Interstitial ordering on the triangular lattice, with V₁ and W

The infinite triangular lattice consists of the integer points (x, y), with metric R² = x² + xy + y². Each site has an occupation n = 0 or 1, and H = Σ V nᵢnⱼ + Σ W nᵢnⱼnₖ, counting each pair once, with couplings labelled by symmetry class. The particles model guest atoms in one gallery of a layered host, ignoring any lower symmetry of the host. W acts on every image of the straight row (0,0), (1,0), (2,0) (3 per site).

class | R² | example | pairs per site
1 | 1 | (0,0) to (1,0) | 3

Bound the least energy per site E₀ at each filling θ from 0 to 1, for (V₁, W) = (10, −1), (3, −1) and (5, 3).

With spatial averages θ = ⟨n⟩, P = ⟨nᵢnⱼ⟩ and T = ⟨nᵢnⱼnₖ⟩, the energy per site is E = 3V₁P₁ + 3WT. An inequality that holds in every state of a small cluster can be averaged over all the cluster's symmetry images. That makes it a linear constraint on these moments in any configuration, periodic or not. Below, a, b, c, … are the values on a cluster's sites, in order, and brackets give the classes of their pairs. Coexisting domains of two structures attain the chord between their points (θ, E). Kanamori's method proves a chord to be E₀ by writing E minus the chord as a sum of nonnegative terms.

For (10, −1), E = 30P₁ − 3T. A search of periodic cells suggests these structures, with moments (θ, P₁, T):
I: the empty lattice; (0, 0, 0); E = 0
II: particles only where x − y ≡ 0 mod 3 (3-site √3×√3 cell); (1/3, 0, 0); E = 0
III: particles only where y ≡ 0 mod 2 (2-site cell); (1/2, 1/6, 1/6); E = 9/2
IV: vacancies only where x − y ≡ 0 mod 3 (3-site √3×√3 cell); (2/3, 1/3, 0); E = 10
V: vacancies only at (0,0), with periods (2,0), (0,2) (4-site 2×2 cell); (3/4, 1/2, 1/2); E = 27/2
VI: the full lattice; (1, 1, 1); E = 27

On the straight row a (0,0), b (1,0), c (2,0) [ab, bc in class 1; abc in T], ⟨ab(1−c) + bc(1−a)⟩ = 2P₁ − 2T, so L₁ = P₁ − T ≥ 0.
Chord I–II is exact, as E = 3L₁ + 27P₁ ≥ 0.
On the equilateral triangle a (0,0), b (1,0), c (0,1) [all pairs in class 1], the integer N = a+b+c has ⟨N⟩ = 3θ and ⟨N²⟩ = 3θ + 6P₁, so (N−1)(N−2) ≥ 0 gives L₂ = 1 − 3θ + 3P₁ ≥ 0.
Chord II–III is exact, as E − (27θ − 9) = 3L₁ + 9L₂ ≥ 0.
On a (0,0), b (1,0), c (2,0), d (0,1), e (1,1), add these lines, whose means follow the arrows:
  −(a + c) − 2(b + d + e) → −8θ
  ab + ad + bc + bd + be + ce + de → 7P₁
  −abc → −T
Over 2⁵ states the least sum is −3, so L₃ = 3 − 8θ + 7P₁ − T ≥ 0.
Chord III–IV is exact, as E − (33θ − 12) = 3L₂ + 3L₃ ≥ 0.
On (0,0), (1,0) [in class 1], L₄ = ⟨(1−a)(1−b)⟩ = 1 − 2θ + P₁ ≥ 0.
Chord IV–V is exact, as E − (42θ − 18) = 3L₃ + 9L₄ ≥ 0.
Chord V–VI is exact, as E − (54θ − 27) = 3L₁ + 27L₄ ≥ 0.

So at chemical potential μ the ground state has θ = 1/3 for 0 < μ < 27, θ = 1/2 for 27 < μ < 33, θ = 2/3 for 33 < μ < 42 and θ = 3/4 for 42 < μ < 54. A linear program at fixed θ also bounds E₀, starting from the range that the one-site moment leaves each term alone (Fréchet's inequalities). The table gives its bound at the θ of II, III, IV and V as larger clusters are admitted, and the worst gap there, relative to the 29/9 by which II beats a random arrangement with the same θ, which has E = 29/9.

θ | 1/3 | 1/2 | 2/3 | 3/4 | gap
each term alone (Fréchet) | −1 | −3/2 | 8 | 51/4 | 186%
plus L on ≤ 3 sites | 0 | 9/2 | 9 | 27/2 | 31%
plus L on ≤ 5 sites | 0 | 9/2 | 10 | 27/2 | 0

For (3, −1), E = 9P₁ − 3T. The candidates are:
I: θ = 0, E = 0
II: θ = 1/3, E = 0
III: θ = 1/2, E = 1
V: θ = 3/4, E = 3
VI: θ = 1, E = 6

Chord I–II is exact, as E = 3L₁ + 6P₁ ≥ 0.
Chord II–III is exact, as E − (6θ − 2) = 3L₁ + 2L₂ ≥ 0.
Chord III–V is exact, as E − (8θ − 3) = 2L₁ + L₃ ≥ 0.
Chord V–VI is exact, as E − (12θ − 6) = 3L₁ + 6L₄ ≥ 0.
So θ = 1/3 for 0 < μ < 6, θ = 1/2 for 6 < μ < 8 and θ = 3/4 for 8 < μ < 12. At θ = 1/3 the linear program's bound, with Fréchet's inequalities always kept, drops from 0 to −1 without L₁. No other single L matters there.

For (5, 3), E = 15P₁ + 9T. The candidates are:
I: θ = 0, E = 0
II: θ = 1/3, E = 0
IV: θ = 2/3, E = 5
VI: θ = 1, E = 24

Chord I–II is exact, as E = 15P₁ + 9T ≥ 0.
Chord II–IV is exact, as E − (15θ − 5) = 5L₂ + 9T ≥ 0.
On the sites of L₁, L₅ = ⟨b(1−a)(1−c)⟩ = θ − 2P₁ + T ≥ 0.
Chord IV–VI is exact, as E − (57θ − 33) = 33L₄ + 9L₅ ≥ 0.
So θ = 1/3 for 0 < μ < 15 and θ = 2/3 for 15 < μ < 57.

The searches whose results were kept took 0.03 s, with candidate clusters and inequalities already listed.